A two-dimensional donor in a magnetic field: moment bounds

In effective atomic units H = ½(p + A)² − 1/r in the continuum plane, with A_φ = 0.25r and no spin. Enclose E, the lowest level that goes as e^(imφ) with m = 0.

Bounds are rounded outwards (lower ones down, upper ones up). Gaps and percentages come from the printed numbers.

The radial potential is −1/r + 0.03125r². Without the charge, the lowest radial function is g = exp(−0.125r²), at 0.25. Write E = 0.25 − b. Then b > 0, and dropping the r² term gives b ≤ 2.25.

The true radial function ψ is positive, so μⱼ = ∫rʲgψ dr are moments of a positive measure. Testing the equation against rʲg gives (b + 0.25j)μⱼ₊₁ = μⱼ + ½j²μⱼ₋₁. From μ₀ = 1,
  μ₁ = 1/b
  μ₂ = (μ₁ + ½μ₀)/(b + 0.25) = (4 + 2b)/[b(1 + 4b)]
  μ₃ = (μ₂ + 2μ₁)/(b + 0.5) = (12 + 20b)/[b(1 + 4b)(1 + 2b)]
  μ₄ = (μ₃ + (9/2)μ₂)/(b + 0.75) = (120 + 260b + 72b²)/[b(1 + 4b)(1 + 2b)(3 + 4b)]
  μ₅ = (μ₄ + 8μ₃)/(b + 1) = (408 + 1124b + 712b²)/[b(1 + 4b)(1 + 2b)(3 + 4b)(1 + b)]
  μ₆ = (μ₅ + (25/2)μ₄)/(b + 1.25) = (7632 + 23496b + 19448b² + 3600b³)/[b(1 + 4b)(1 + 2b)(3 + 4b)(1 + b)(5 + 4b)]

So every Hankel determinant of the moments is positive. Each is cleared of positive factors here, and solved within the interval left so far.
  μ₀μ₂ − μ₁²: −1 + 2b² > 0, so b ≥ 0.70710.
  μ₁μ₃ − μ₂²: −1 + 5b + 11b² − 2b³ > 0, which gains nothing at this precision.
  3×3, from μ₀ to μ₄: −6 + 3b − 36b² − 356b³ − 496b⁴ + 48b⁵ + 256b⁶ > 0, so b ≥ 1.6005.
  3×3, from μ₁ to μ₅: −18 − 237b − 168b² + 3834b³ + 11960b⁴ + 11464b⁵ + 720b⁶ − 2560b⁷ > 0, which gains nothing at this precision.
  4×4, from μ₀ to μ₆: −1188 − 8820b − 12921b² + 111384b³ + 646320b⁴ + 1303936b⁵ + 118544b⁶ − 4142592b⁷ − 7349120b⁸ − 4798464b⁹ − 88320b¹⁰ + 1241088b¹¹ + 393216b¹² > 0, so b ≥ 2.1165.

Exact root isolation continues this, with abs(b) taken at the last upper bound:
last moment | degree in b | b ≥ | b ≤ | gap/abs(b) | seconds
μ₂ | 2 | 0.7 | 2.3 | 0.71 | <0.001
μ₃ | 3 | 0.7 | 2.3 | 0.71 | <0.001
μ₄ | 6 | 1.60 | 2.25 | 0.29 | 0.002
μ₅ | 7 | 1.60 | 2.25 | 0.29 | 0.003
μ₆ | 12 | 2.11 | 2.25 | 0.063 | 0.006
μ₇ | 14 | 2.11 | 2.25 | 0.063 | 0.008
μ₈ | 20 | 2.221 | 2.250 | 0.013 | 0.01
μ₉ | 22 | 2.221 | 2.246 | 0.011 | 0.02
μ₁₀ | 30 | 2.2364 | 2.2451 | 0.0039 | 0.06
μ₁₁ | 33 | 2.2364 | 2.2392 | 0.0013 | 0.04
μ₁₂ | 42 | 2.23821 | 2.23915 | 4.2e-4 | 0.1
μ₁₃ | 45 | 2.23821 | 2.23850 | 1.3e-4 | 0.1
μ₁₄ | 56 | 2.238403 | 2.238500 | 4.3e-5 | 0.2
So −1.988500 ≤ E ≤ −1.988403. First-order theory gives b ≈ √0.25·Γ(1/2)/Γ(1) ≈ 0.8862, which understates the binding by 60%.